Three qubits on a triangle with XX coupling, and one mode with rotating-wave coupling

With Pauli matrices X, Y, Z and an untruncated oscillator a, in units of a's quantum,
H = Z₁ + Z₂ + Z₃ + 0.25(X₁X₂ + X₁X₃ + X₂X₃) + a†a + [(X₂ − iY₂)a† + h.c.].
Bound the ground energy E from below, by sums of squares and by constraints on the ground state's moments.

Bounds are rounded outwards (lower ones down, upper ones up). Gaps and percentages come from the printed numbers.

H is real and commutes with Z₁Z₂Z₃(−1)^(a†a) and the relabelling (3 → 1, 1 → 3). A Ritz state with up to 4 quanta gives E ≤ −3.60824132, which is S ≈ 0.567 below the uncoupled level at −3.041. Dropping the square A†A with A = X₂ − iY₂ + a leaves −2 + Z₁ − Z₂ + Z₃ + 0.25(X₁X₂ + X₁X₃ + X₂X₃), so E ≥ −5.0413, a gap of 2.5 S.

Any other squares A†A may be dropped too, if what remains acts on the qubits alone. Letting A combine a, a† and qubit operators of the same symmetry gives −4.2197, closing 57% of that gap. Further terms in A, the best pair first, with the runners-up in brackets:
Z₂a and Z₂a†: −3.6109, 99.8% closed (in their place, the pair with Z₁Z₂Z₃a would reach about −3.7640 and that with X₁Z₂X₃a −4.2061).

Pruned and rounded, such a certificate is H = R + Σ Qᵢⱼvᵢ†vⱼ, with Q positive semidefinite and given by its lower triangle:
v = (X₂, iY₂, a, a†, Z₂a, Z₂a†),
Q = [0.56; −0.26, 0.56; 0.31, −0.31, 0.25; 0.19, 0.19, 0, 0.25; −0.31, 0.31, −0.24, 0, 0.25; 0.19, 0.19, 0, 0.24, 0, 0.25].
Expanding reproduces H's terms with oscillators, here up to adjoints and relabelling:
X₂a: 0.31 + 0.19 + 0.31 + 0.19 = 1
iY₂a: 0.31 + 0.19 + 0.31 + 0.19 = 1
a†a: 0.25 + 0.25 + 0.25 + 0.25 = 1
Z₂a†a: −2·0.24 + 2·0.24 = 0
What remains is R = −1.62 + Z₁ + Z₃ + 0.25(X₁X₂ + X₁X₃ + X₂X₃), whose lowest eigenvalue gives E ≥ −3.684. This short version closes 95% of the first gap.

Allowing every A that is linear in the oscillator is the same as minimizing ⟨H⟩ over moments of degree 2 with all ⟨A†A⟩ ≥ 0, and gives −3.60824139. An eigenstate also has ⟨[H, O]⟩ = 0.
A ground state has ⟨O†[H, O]⟩ ≥ 0 as well, since O cannot lower its energy. One case limits the fourth moment:
O = a²: ⟨2X₂a†²a − 2iY₂a†²a + 2a†²a²⟩ ≤ 0.

In the table O runs over the products whose commutator fits the degree, and ⟨Oᵢ†[H, Oⱼ]⟩ is a positive matrix. A row keeps the bound from a subset of its constraints if that came out higher.
constraints | moments | lower bound | gap/S | time
degree 2: squares | 67 | −3.60824139 | 1.2e-7 | 20 ms
and [H, O] | 67 | −3.60824133* | 1.8e-8 | 20 ms
and O†[H, O] | 67 | −3.60824133* | 1.8e-8 | 0.1 s
degree 4: squares alone | 161 | −3.60824139 | 1.2e-7 | 50 ms
and O†[H, O] for O = a² | 161 | −3.60824136 | 7.1e-8 | 70 ms
and [H, O] | 161 | −3.60824133* | 1.8e-8 | 70 ms
and O†[H, O] | 161 | −3.60824133* | 1.8e-8 | 2 s
*Proved, but the solver was too inaccurate to tell whether these constraints give more.
Squares of degree 4 alone gain nothing, as their quartic terms cannot cancel. The solver's residuals are bounded with the ground state's ‖aᵏψ‖ ≤ 2ᵏ, which follows from taking those powers for O. Maximizing ⟨H⟩ under the last row's constraints gives E ≤ −3.608167 with no trial state.

With ⟨H⟩ held below the Ritz bound, the sixth row encloses these moments of the equal mixture of ground states:
moment | first row's optimum (uncertified) | proved
⟨Z₁⟩ | −0.984 | [−0.9839, −0.9838]
⟨Z₂⟩ | −0.240 | [−0.2398, −0.2397]
⟨X₁X₂⟩ | −0.125 | [−0.1251, −0.1250]
⟨X₁X₃⟩ | −0.095 | [−0.0952, −0.0951]
⟨X₂a⟩ | −0.499 | [−0.4994, −0.4993]
⟨iY₂a⟩ | −0.468 | [−0.4681, −0.4680]
⟨a²⟩ | 0.031 | [0.0313, 0.0314]
⟨a†a⟩ | 0.620 | [0.6204, 0.6205]